Two unequal rooms joined by three doors

The hard box 0 < x < 22, 0 < y < 11 has a thin hard wall at x = 14, open for 0 < y < 1, 3 < y < 6 and 7 < y < 11. Bound the lowest levels of the continuum −∇².

Bounds, including those on the lowest level's shift, are rounded outwards (lower ones down, upper ones up). Gaps, percentages and the shift come from the printed numbers.

Without the wall, the first levels are 5π²/484 = 0.1020 and 2π²/121 = 0.1631. With the doors shut, the first is 317π²/23716 = 0.1319221. At energy E, the mode sin qy with q = mπ/11 has κ = √(q² − E), and with unit value at the wall and zero at both ends, its slope drops there by D = κ(coth 14κ + coth 8κ).

Weinstein's method lowers the levels by relaxing ψ = 0 on the wall to the single condition ∫gψ dy = 0. Take g = 1 on (1, 1.25), 2 on (1.25, 2.75), 10 on (2.75, 3), 12 on (6, 6.25), 5 on (6.25, 6.75) and 11 on (6.75, 7), so that G = ∫g sin qy dy = [cos(q) + cos(5q/4) + 8 cos(11q/4) − 10 cos(3q) + 12 cos(6q) − 7 cos(25q/4) + 6 cos(27q/4) − 11 cos(7q)]/q. At E = 0.127:

m | κ | D | G | G²/D ≤
1 | 0.21315i | −1.371 | 11.406 | −94.89
2 | 0.4464 | 0.8935 | 0.950 | 1.02
3 | 0.7792 | 1.558 | −0.710 | 0.33
4 | 1.0854 | 2.171 | 8.826 | 35.89
5 | 1.383 | 2.766 | 0.072 | 0.01
6 | 1.676 | 3.352 | −9.765 | 28.45
7 | 1.967 | 3.934 | −0.005 | 0.01
8 | 2.257 | 4.514 | 3.8304 | 3.26
9 | 2.5456 | 5.091 | −3.632 | 2.60
10 | 2.8337 | 5.667 | 0.026 | 0.01

The later terms add at most 18.65, for a total of at most −4.66. A negative total means that the constraint removes the one level below E, so λ₁ ≥ 0.127. From above, let ψ solve −∇²ψ = Eψ in each room. Across the doors it is piecewise linear, with 0 at the ends and 0 at 0.5, 4 at 3.5, 6 at 4.5, 5 at 5.5, 4 at 7.5 and 4 at 9. Its transform is F = [−8 sin(3q) + 6 sin(7q/2) + 3 sin(9q/2) + 9 sin(11q/2) − 10 sin(6q) − 8 sin(7q) + 8 sin(15q/2) + 2 sin(9q)]/q². At E = 0.128:

m | κ | D | F | F²D ≤
1 | 0.215483i | −1.7505 | 18.5865 | −604.7
2 | 0.4453 | 0.8913 | −3.285 | 9.7
3 | 0.7785 | 1.557 | 0.044 | 0.1
4 | 1.085 | 2.170 | −10.574 | 242.7
5 | 1.3825 | 2.765 | 0.295 | 0.3
6 | 1.676 | 3.352 | 7.920 | 210.3
7 | 1.967 | 3.934 | −0.089 | 0.1
8 | 2.2566 | 4.513 | −2.5736 | 29.9
9 | 2.5454 | 5.091 | 0.8753 | 4.0
10 | 2.8335 | 5.667 | −0.051 | 0.1

The later terms add at most 99.9, for a total of at most −7.6. This has the sign of ∫|∇ψ|² − Eψ², so λ₁ ≤ 0.128. With several functions of each kind the sums become matrices, whose negative eigenvalues count the levels. The first row below starts afresh, with a constant g on each piece of wall and a single hat function in each door, and later rows subdivide these, most finely near the wall's tips.

functions g, ψ | λ₁ | λ₂ | λ₃ | λ₄ | λ₁'s gap/shift | time
2, 3 | 0.1266 to 0.1291 | 0.207 to 0.220 | 0.2716 to 0.2750 | 0.3693 to 0.3728 | 56% | 0.2 s
10, 10 | 0.12726 to 0.12773 | 0.2104 to 0.2128 | 0.2723 to 0.2730 | 0.3705 to 0.3712 | 11% | 0.2 s
18, 23 | 0.12741 to 0.12753 | 0.2111 to 0.2118 | 0.2725 to 0.2727 | 0.3706 to 0.3709 | 2.7% | 0.3 s
38, 49 | 0.127460 to 0.127472 | 0.2114 to 0.2115 | 0.2725 to 0.2726 | 0.3707 to 0.3708 | 0.27% | 0.6 s

The shift of λ₁ from the shut room is 0.004450 to 0.004463, and the table divides by the first. That is 15% of what removing the wall would give, with 73% of it open.